The Neumann gap of a polyomino of 16 squares

· · · A B · C · · ·
D E F G H I J K L M
· N · O · P · · · ·

With ∂ψ/∂n = 0 on the boundary of these 16 unit squares, the continuum −∇² has λ₁ = 0. Bound λ₂. Where is its eigenfunction steepest?

Bounds are rounded outwards (lower ones down, upper ones up). Widths come from the printed bounds.

Let m be the mean of ψ on a square. Over adjacent pairs, Σ(m − m′)² ≤ ∫|∇ψ|², and the variance within the squares is at most ∫|∇ψ|²/π². Adding the variances between and within them gives 1/λ₂ ≤ 1/a + 1/π², where a is the gap of the squares' graph Laplacian.

Dropping AG leaves a tree. Join every pair of squares by its path. By Cauchy–Schwarz, 16/a is at most the largest total length of the paths through one link.

link | smaller side | sizes | each side's summed distances to it | total length
HI | CIJKLMP | 7, 9 | 13, 19 | 7×9 + 9×13 + 7×19 = 313
GH | DEFGNO | 6, 10 | 10, 23 | 6×10 + 10×10 + 6×23 = 298
IJ | CJKLM | 5, 11 | 7, 29 | 5×11 + 11×7 + 5×29 = 277
FG | DEFN | 4, 12 | 5, 34 | 4×12 + 12×5 + 4×34 = 244
EF | DEN | 3, 13 | 2, 46 | 3×13 + 13×2 + 3×46 = 203
JK | KLM | 3, 13 | 3, 41 | 3×13 + 13×3 + 3×41 = 201
KL | LM | 2, 14 | 1, 54 | 2×14 + 14×1 + 2×54 = 150
BH | AB | 2, 14 | 1, 36 | 2×14 + 14×1 + 2×36 = 114
LM | M | 1, 15 | 0, 68 | 15 + 68 = 83
DE | D | 1, 15 | 0, 60 | 15 + 60 = 75
EN | N | 1, 15 | 0, 60 | 15 + 60 = 75
AB | A | 1, 15 | 0, 50 | 15 + 50 = 65
CJ | C | 1, 15 | 0, 46 | 15 + 46 = 61
GO | O | 1, 15 | 0, 42 | 15 + 42 = 57
IP | P | 1, 15 | 0, 40 | 15 + 40 = 55

So a ≥ 16/313 and λ₂ ≥ 0.0508. The full Laplacian has the diagonal (2, 2, 1, 1, 3, 2, 4, 3, 3, 3, 2, 2, 1, 1, 1, 1). With 0.0796 taken off it, the pivots are 1.92, 1.40, 0.920, 0.920, 1.83, 1.38, 2.48, 1.45, 2.23, 1.39, 1.20, 1.09, −0.00037, 3.90, 1.89, 0.0033. Only M's is negative, so a > 0.0796 and λ₂ ≥ 0.0789. From above, try a bilinear ψ with these corner values:

  ·   ·   ·  −6  −5  −4  12  11   ·   ·   ·
−18 −17 −14  −9  −5  −1   9  13  19  22  23
−18 −17 −15  −9  −6   2   7  14  19  22  23
  · −17 −17  −8  −8   5   4   ·   ·   ·   ·

Summed from A to P, ∫|∇ψ|² = (60 + 60 + 40 + 6 + 40 + 184 + 76 + 238 + 364 + 192 + 184 + 54 + 6 + 16 + 24 + 60)/6 = 802/3, ∫ψ² = (1434 + 534 + 4570 + 11028 + 8950 + 5062 + 1930 + 340 + 826 + 4254 + 9598 + 15156 + 18228 + 9808 + 2172 + 750)/36 = 23660/9 and ∫ψ = 1. Without its mean, ψ gives λ₂ ≤ 0.102. On triangles of diameter h, Crouzeix–Raviart elements with Liu's correction, and conforming linear ones, give these lower and upper bounds:

h | edges | lower | upper | width/upper | time
1 | 112 | 0.081 | 0.105 | 23% | 10 ms
1/2 | 416 | 0.0884 | 0.0979 | 9.7% | 20 ms
1/4 | 1600 | 0.0912 | 0.0951 | 4.1% | 50 ms
1/8 | 6272 | 0.0924 | 0.0940 | 1.7% | 0.3 s (also bounding λ₃ to λ₆)

As the last mesh also gives λ₃ ≥ 0.272, the level is simple. An accurate trial state spends these percentages of its kinetic energy in each square, uncertified:

 ·  ·  ·  2  4  ·  2  ·  ·  ·
<1  4 12  8 17 21 13  9  4 <1
 ·  1  ·  1  ·  2  ·  ·  ·  ·

H, I and J take 51% of it, on 19% of the area.